A donor in a parabolic wire

The confinement has ω_x = 0.75 and ω_y = 0.75. In effective atomic units and without spin, H = ½p² + (9/32)x² + (9/32)y² − 1/r. Enclose E, the second level with L_z = m = 0 and odd parity under z → −z, in the 3D continuum.

Bounds, including intermediate ones, are rounded outwards (lower ones down, upper ones up). Gaps and percentages come from the printed numbers.

Expanded, H = H₀ − 1/r with H₀ = ½p² + (9/32)ρ², where ρ² = x² + y². Its transverse frequency is 0.75. Its spectrum in the sector starts at E₀ = 0.75.

Dropping the harmonic terms leaves the Coulomb level n = 3, so E ≥ −1/18. Giving 0.17p² to the attraction puts its level n = 3 at −(1/18)/0.34. Then H₀ − 0.17p² starts at 0.75·√0.66 ≥ 0.60930. Together, E ≥ 0.44590.

To prove E ≥ ε, show that H − ε has at most one negative eigenvalue. For a share t of the kinetic energy, write H − ε = [t(p² + λ²)/2 − 1/r] + W. The bracket is diagonal in the Sturmians, which are Coulomb functions with the common exponent λ and ⟨1/r⟩ = 1. Its entries are tλn − 1, with n = radial nodes + ℓ + 1, so only the first few are negative. If W ≥ 0, then W ≥ WP(PWP)⁻¹PW for any projector P (Aronszajn), and with P on a few Sturmians that leaves a finite matrix. For one function φ, with w = ⟨s, Wφ⟩ on each Sturmian s, the determinant changes sign, so that one negative eigenvalue is lifted, if ⟨φ, Wφ⟩ + Σw²/(tλn − 1) < 0. Sturmians left out of a table have w = 0.

Take t = 0.31, λ = 1 and ε = 0.46. Then H₀ − 0.155p² starts at 0.75·√0.69 ≥ 0.62299. That is at least ε + tλ²/2 = 0.615, so W ≥ 0. For the single Sturmian φ with nℓ = 3p,
  Wφ = [2.07/r − 0.96 + (9/32)ρ²]φ.
The table has each operator's element between s and φ at λ = 1. By scaling, w is their sum with the weights −0.96 and 0.28125, plus 2.07 for s = φ.
s (nℓ) | overlap | ρ² | w | tλn − 1 | w²/(tλn − 1)
2p | −1 | −9 | −1.571 | −0.38 | −6.495
3p | 3 | 24 | 5.940 | −0.07 | −504.1
4p | −√10/2 | −9√10 | −6.487 | 0.24 | 175.3
4f | 0 | 6√10 | 5.336 | 0.24 | 118.6
5p | 0 | 36√5/5 | 4.528 | 0.55 | 37.28
5f | 0 | −42√5/5 | −5.283 | 0.55 | 50.75
6p | 0 | −3√35/5 | −0.9983 | 0.86 | 1.159
6f | 0 | 9√10/5 | 1.601 | 0.86 | 2.980
The last column and ⟨φ, Wφ⟩ = 5.940 add up to −120 < 0. That lifts one of the two negative eigenvalues, so E ≥ 0.46.

Now P takes all Sturmians with n ≤ N. The upper bound is Rayleigh–Ritz's in the same shells, with its own λ, and both are checked in interval arithmetic.
N | functions | λ | t | lower | upper | gap/binding | seconds, given λ
3 | 2 | 1.3 | 0.2 | 0.50 | 2.0 | 16 | 0.02
4 | 4 | 1.1 | 0.21 | 0.53 | 1.30 | 8.2 | 0.02
6 | 9 | 1.5 | 0.12 | 0.568 | 0.94 | 4.0 | 0.03
8 | 16 | 1.5 | 0.095 | 0.606 | 0.81 | 2.2 | 0.01
11 | 30 | 2 | 0.052 | 0.626 | 0.740 | 1.2 | 0.01
15 | 56 | 1.5 | 0.076 | 0.635 | 0.688 | 0.56 | 0.04
21 | 110 | 2 | 0.045 | 0.642 | 0.6641 | 0.23 | 0.07
29 | 210 | 2 | 0.041 | 0.6509 | 0.6572 | 0.067 | 0.1
41 | 420 | 2.5 | 0.027 | 0.65531 | 0.65593 | 0.0066 | 0.5
52 | 676 | 3 | 0.019 | 0.655787 | 0.655853 | 7.0e-4 | 2
The binding energy obeys 0.094147 ≤ E₀ − E ≤ 0.094213, and relative gaps use its lower end. The earlier lower bounds fall short of the best upper one by 756% (free atom), 223% (shared kinetic energy) and 208% (one-function projection). For a host like ZnO (mass 0.27, permittivity 8) the energy unit is 115 meV, so this level lies about 10.8 meV below E₀.

Keeping only the lowest angular momenta, at N = 29 and the same λ, with t searched afresh:
max ℓ | its weight in ψ at N = 52 (uncertified) | lower | upper
1 | 0.2008 | 0.48 | 1.65
3 | 0.2172 | 0.566 | 1.13
5 | 0.2064 | 0.602 | 0.91
7 | 0.1506 | 0.621 | 0.80
9 | 0.0959 | 0.628 | 0.739

The best Ritz function's moments (uncertified) are ⟨1/r⟩ ≈ 0.169, ⟨ρ²⟩ ≈ 1.32 and ⟨z²⟩ ≈ 71.4.

Other levels, bounded the same way:
sector | level | lower | upper | level − E ≥ | ≤
m = 0, even in z | 1 | −0.185359 | −0.185356 | −0.841212 | −0.841143
m = 1, even in z | 1 | 0.964654 | 0.964655 | 0.308801 | 0.308868
m = 1, odd in z | 1 | 1.271139 | 1.271140 | 0.615286 | 0.615353
m = 0, odd in z | 1 | 0.468099 | 0.468100 | −0.187754 | −0.187687

Varying a factor on the confining frequencies:
factor | E₀ | binding at least | at most
0.3 | 0.225 | 0.082361 | 0.082363
0.7 | 0.525 | 0.09069 | 0.09080
1 | 0.75 | 0.094147 | 0.094213
1.4 | 1.05 | 0.0969 | 0.0995